Proving Temple's hypothesis for ¹A₁, ³A₁ and ³B₂ in two electrons on charges 1/2, 3/2, 1/2, 1/2 and 1/2 (centred square, R = 2.5 bohr)

Two electrons move in the continuum around fixed point charges: X(2), X(3), X(4) and X(5) go round a square, at a distance R from X(1) at its centre, where R = 2.5. In atomic units Ĥ = h₁ + h₂ + 1/r₁₂, with h = −∇²/2 − (1/2)/r_X(1) − (3/2)/r_X(2) − (1/2)/r_X(3) − (1/2)/r_X(4) − (1/2)/r_X(5). Energies omit the Coulomb energy among the centres, 3·(1/4)/2.5 + (3/4)/2.5 + 2·(1/4)/3.536 + 2·(3/4)/3.536 + (1/4)/5 + (3/4)/5 ≈ 1.366. The point group is C2v, with X(1) at (0, 0, −0.71), X(2) at (0, 0, 1.79), X(3) at (0, 2.50, −0.71) and X(4) at (0, 0, −3.21) and the others placed by symmetry. In each of the sectors ¹A₁ (totally symmetric), ³A₁ and ³B₂ (transforming like y), the levels are E₀ ≤ E₁ ≤ …, with each multiplet counted once. How much repulsion must a bound on E₁ keep for Temple's inequality to bound E₀?

Bounds are rounded outwards (lower ones and ρ down, upper ones up). Gaps and widths come from the printed numbers, and the gaps are rounded up.

For a normalized ψ of K symmetrized correlated Gaussians, λ = ⟨Ĥ⟩ is an upper bound and r = (Ĥ − λ)ψ is the residual. If λ < ρ ≤ E₁, then (Ĥ − E₀)(Ĥ − ρ) ≥ 0, which gives Temple's E₀ ≥ λ − ‖r‖²/(ρ − λ). Even with half its kinetic energy, h is certified to stay above −3.3. So with T the electrons' kinetic energy and any s > 0, Ĥ + c ≥ (T + s)/2 for c = 6.6 + s/2. Dividing the product by Ĥ + c discounts the residual's short wavelengths, and gives the weighted bound E₀ ≥ λ − μ(ρ + c)/(ρ − λ) for a certified μ ≥ 2⟨r|(T + s)⁻¹|r⟩. Both norms are rounded up far enough to cover the rounding of λ.

The states of h below −0.309 are counted by the eigenvalues above 1 of its Birman–Schwinger kernel. Expanding that in 1425 Sturmians, with a bound on the rest, shows that eigenvalue number 28 is at most 0.972, so there are only 27: 12×a₁ + 6×b₂ + 6×b₁ + 3×a₂. Gaussian orbitals |i⟩ approximate those, and 2×b₁ + 4×a₁ + b₂ more, marked °, allow for correlation. Bounds on their residuals prove h ≥ Σ eᵢ|i⟩⟨i| − 0.309(1 − P), where P projects on all 34. These are the main ones used below, with their radius about the centre of charge, their mean inverse distance from each kind of centre (which shows where they sit) and their e:

orbital | √⟨r²⟩ | ⟨1/r_X(1)⟩ | ⟨1/r_X(2)⟩ | ⟨1/r_X(3)⟩ | ⟨1/r_X(4)⟩ | e
1a₁ | 2.00 | 0.43 | 1.46 | 0.29 | 0.21 | −1.7223
2a₁ | 2.22 | 0.74 | 0.46 | 0.40 | 0.40 | −1.1400
1b₂ | 2.85 | 0.41 | 0.37 | 0.46 | 0.26 | −0.9247
3a₁ | 3.5 | 0.41 | 0.33 | 0.30 | 0.62 | −0.7537
4a₁ | 3.8 | 0.36 | 0.37 | 0.32 | 0.21 | −0.7146
2b₂ | 3.6 | 0.31 | 0.37 | 0.32 | 0.25 | −0.6459
5a₁ | 4.2 | 0.31 | 0.35 | 0.31 | 0.21 | −0.5977
6a₁ | 4.5 | 0.30 | 0.27 | 0.24 | 0.22 | −0.5342
3b₂ | 5.5 | 0.24 | 0.23 | 0.24 | 0.18 | −0.4790
7a₁ | 4.7 | 0.27 | 0.28 | 0.26 | 0.32 | −0.4463
4b₂ | 5.2 | 0.23 | 0.23 | 0.25 | 0.26 | −0.4172
13a₁° | 4.2 | 0.40 | 0.67 | 0.34 | 0.32 | −0.2055
7b₂° | 4.6 | 0.31 | 0.59 | 0.33 | 0.20 | −0.1568
16a₁° | 4.7 | 0.36 | 1.05 | 0.27 | 0.19 | −0.0782

Without repulsion a configuration has its bare energy, the sum of its e. A state with an electron outside P is only known to lie above −1.7223 − 0.309 = −2.0313, a ceiling on every bound from these orbitals. Bazley's projection restores part of the repulsion: by Cauchy–Schwarz, 1/r₁₂ is at least the operator that is (Q r₁₂ Q)⁻¹ on a set Q of configurations and 0 elsewhere, so that replacement lowers every level. A bound is set either by an eigenvalue of the matrix inside Q or by something left outside. Q starts from the lowest two configurations. Each later step adds the lowest one outside if that holds the bound down, and otherwise the one that gains most at that step. The first few give a certificate: with their bare energies D on a diagonal and a rounded matrix M ≥ Q r₁₂ Q, completing squares in D + M⁻¹ − x leaves as many negative ones as there are eigenvalues below x. That is done with the exact M⁻¹ and shown rounded, without terms under 0.0005, and rounding M and x can leave it a little below the table's row for the same configurations. The conclusions use each table's last row, and not these short certificates. Each table also shows how far below λ the two bounds on E₀ fall with that ρ, rounded up.

¹A₁ has 16·17/2 (a₁⊗a₁) + 7·8/2 (b₂⊗b₂) + 8·9/2 (b₁⊗b₁) + 3·4/2 (a₂⊗a₂) = 206 configurations. With K = 256 (130 s), λ = −2.7107923, ‖r‖² = 0.0209, s = 2, c = 7.6 and μ = 1.90×10⁻⁶.

added to Q | its bare energy | ρ set by | ρ | ρ − λ | Temple gap | weighted gap
nothing |  | 1a₁ 2a₁ | −2.863 | −0.1522077 | no bound | no bound
(1a₁)² | −1.7223 − 1.7223 = −3.4446 | Q's matrix | −2.782 | −0.0712077 | no bound | no bound
1a₁ 2a₁ | −1.7223 − 1.1400 = −2.8623 | Q's matrix | −2.484 | 0.2267923 | 0.0922 | 0.0000429
1a₁ 5a₁ | −1.7223 − 0.5977 = −2.3200 | Q's matrix | −2.481 | 0.2297923 | 0.0910 | 0.0000424
1a₁ 16a₁° | −1.7223 − 0.0782 = −1.8005 | Q's matrix | −2.478 | 0.2327923 | 0.0898 | 0.0000419
1a₁ 13a₁° | −1.7223 − 0.2055 = −1.9278 | Q's matrix | −2.477 | 0.2337923 | 0.0894 | 0.0000417
1a₁ 7a₁ | −1.7223 − 0.4463 = −2.1686 | 1a₁ 3a₁ | −2.476 | 0.2347923 | 0.0891 | 0.0000415
all 206 |  | Q's matrix | −2.459 | 0.2517923 | 0.0831 | 0.0000388

In this order it takes two configurations to lift ρ above λ. For the first three, with x = −2.481:

rows of M | rows of M⁻¹, to four decimals | diagonal of D + M⁻¹ − x
1.510  −0.393  −0.234 | 0.6948  0.0967  0.0479 | −0.2688
−0.393  2.969  −0.294 | 0.0967  0.3528  0.0317 | −0.0285
−0.234  −0.294  3.991 | 0.0479  0.0317  0.2557 | 0.4167

The quadratic form is about 0.417(v₃ + 0.115v₁ + 0.076v₂)² − 0.274(v₁ − 0.339v₂)² + 0.0006v₂². Outside Q nothing is below 1a₁ 3a₁ at −2.4760, so E₁ ≥ −2.481.

³A₁ has 16·15/2 (a₁⊗a₁) + 7·6/2 (b₂⊗b₂) + 8·7/2 (b₁⊗b₁) + 3·2/2 (a₂⊗a₂) = 172 configurations. With K = 256 (130 s), λ = −2.5341356, ‖r‖² = 0.0222, s = 2, c = 7.6 and μ = 2.42×10⁻⁶.

added to Q | its bare energy | ρ set by | ρ | ρ − λ | Temple gap | weighted gap
nothing |  | 1a₁ 3a₁ | −2.476 | 0.0581356 | 0.382 | 0.0002133
1a₁ 2a₁ | −1.7223 − 1.1400 = −2.8623 | 1a₁ 3a₁ | −2.476 | 0.0581356 | 0.382 | 0.0002133
1a₁ 3a₁ | −1.7223 − 0.7537 = −2.4760 | 1a₁ 4a₁ | −2.437 | 0.0971356 | 0.229 | 0.0001287
1a₁ 4a₁ | −1.7223 − 0.7146 = −2.4369 | 1a₁ 5a₁ | −2.320 | 0.2141356 | 0.104 | 0.0000597
1a₁ 5a₁ | −1.7223 − 0.5977 = −2.3200 | 1a₁ 6a₁ | −2.257 | 0.2771356 | 0.0802 | 0.0000467
1a₁ 6a₁ | −1.7223 − 0.5342 = −2.2565 | Q's matrix | −2.233 | 0.3011356 | 0.0738 | 0.0000432
1a₁ 7a₁ | −1.7223 − 0.4463 = −2.1686 | Q's matrix | −2.231 | 0.3031356 | 0.0733 | 0.0000429
all 172 |  | Q's matrix | −2.221 | 0.3131356 | 0.0709 | 0.0000416

Dropping the repulsion already gives ρ > λ. For the first three, with x = −2.234:

rows of M | rows of M⁻¹, to four decimals | diagonal of D + M⁻¹ − x
3.25  −0.74  −0.26 | 0.3219  0.0540  0.0236 | −0.3064
−0.74  4.43  −0.05 | 0.0540  0.2348  0.0070 | −0.0072
−0.26  −0.05  3.66 | 0.0236  0.0070  0.2750 | 0.0721

The quadratic form is about −0.306(v₁ − 0.176v₂ − 0.077v₃)² + 0.0739(v₃ + 0.152v₂)² + 0.0007v₂². Outside Q nothing is below 1a₁ 5a₁ at −2.3200, so E₁ ≥ −2.32.

³B₂ has 16·7 (a₁⊗b₂) + 8·3 (b₁⊗a₂) = 136 configurations. With K = 256 (130 s), λ = −2.3328886, ‖r‖² = 0.0225, s = 2, c = 7.6 and μ = 3.13×10⁻⁶.

added to Q | its bare energy | ρ set by | ρ | ρ − λ | Temple gap | weighted gap
nothing |  | 1a₁ 2b₂ | −2.369 | −0.0361114 | no bound | no bound
1a₁ 1b₂ | −1.7223 − 0.9247 = −2.6470 | Q's matrix | −2.350 | −0.0171114 | no bound | no bound
1a₁ 2b₂ | −1.7223 − 0.6459 = −2.3682 | 1a₁ 3b₂ | −2.202 | 0.1308886 | 0.172 | 0.0001291
1a₁ 3b₂ | −1.7223 − 0.4790 = −2.2013 | 1a₁ 4b₂ | −2.140 | 0.1928886 | 0.117 | 0.0000886
1a₁ 4b₂ | −1.7223 − 0.4172 = −2.1395 | Q's matrix | −2.087 | 0.2458886 | 0.0916 | 0.0000702
1a₁ 7b₂° | −1.7223 − 0.1568 = −1.8791 | Q's matrix | −2.085 | 0.2478886 | 0.0908 | 0.0000697
4a₁ 2b₂ | −0.7146 − 0.6459 = −1.3605 | Q's matrix | −2.084 | 0.2488886 | 0.0905 | 0.0000694
all 136 |  | Q's matrix | −2.079 | 0.2538886 | 0.0887 | 0.0000681

In this order it takes two configurations to lift ρ above λ. For the first three, with x = −2.084:

rows of M | rows of M⁻¹, to four decimals | diagonal of D + M⁻¹ − x
3.37  −0.61  −0.62 | 0.3115  0.0484  0.0328 | −0.2515
−0.61  3.74  0.28 | 0.0484  0.2759  −0.0086 | −0.0083
−0.62  0.28  5.47 | 0.0328  −0.0086  0.1870 | 0.0697

The quadratic form is about −0.251(v₁ − 0.192v₂ − 0.131v₃)² + 0.0740(v₃ − 0.031v₂)² + 0.0009v₂². Outside Q nothing is below 1a₁ 4b₂ at −2.1395, so E₁ ≥ −2.1395.

Below, E₀ is enclosed by λ and the smallest gap. Separate Ritz calculations bound E₁ from above. The width of E₀'s enclosure is given relative to the ionization energy (the ion's ground energy, from a separate trial function, less this level's upper bound: −1.721 + 2.710 = 0.989 for ¹A₁, −1.721 + 2.534 = 0.813 for ³A₁, −1.721 + 2.332 = 0.611 for ³B₂).

sector | leading configurations of E₀ → E₁ (uncertified) | E₀ | width | E₁ | E₁ − E₀
¹A₁ | (1a₁)² (73%) → 1a₁ 2a₁ (60%) | [−2.7108311, −2.7107923] | 0.0039% | [−2.459, −2.436] | [0.251, 0.275]
³A₁ | 1a₁ 2a₁ (94%) → 1a₁ 3a₁ (85%) | [−2.5341772, −2.5341356] | 0.0051% | [−2.221, −2.213] | [0.313, 0.322]
³B₂ | 1a₁ 1b₂ (93%) → 1a₁ 2b₂ (75%) | [−2.3329567, −2.3328886] | 0.011% | [−2.079, −2.071] | [0.253, 0.262]

The lowest triplet is ³A₁, as the same methods give ³B₂ ≥ −2.3329567, ³B₁ ≥ −2.2074 and ³A₂ ≥ −2.0321.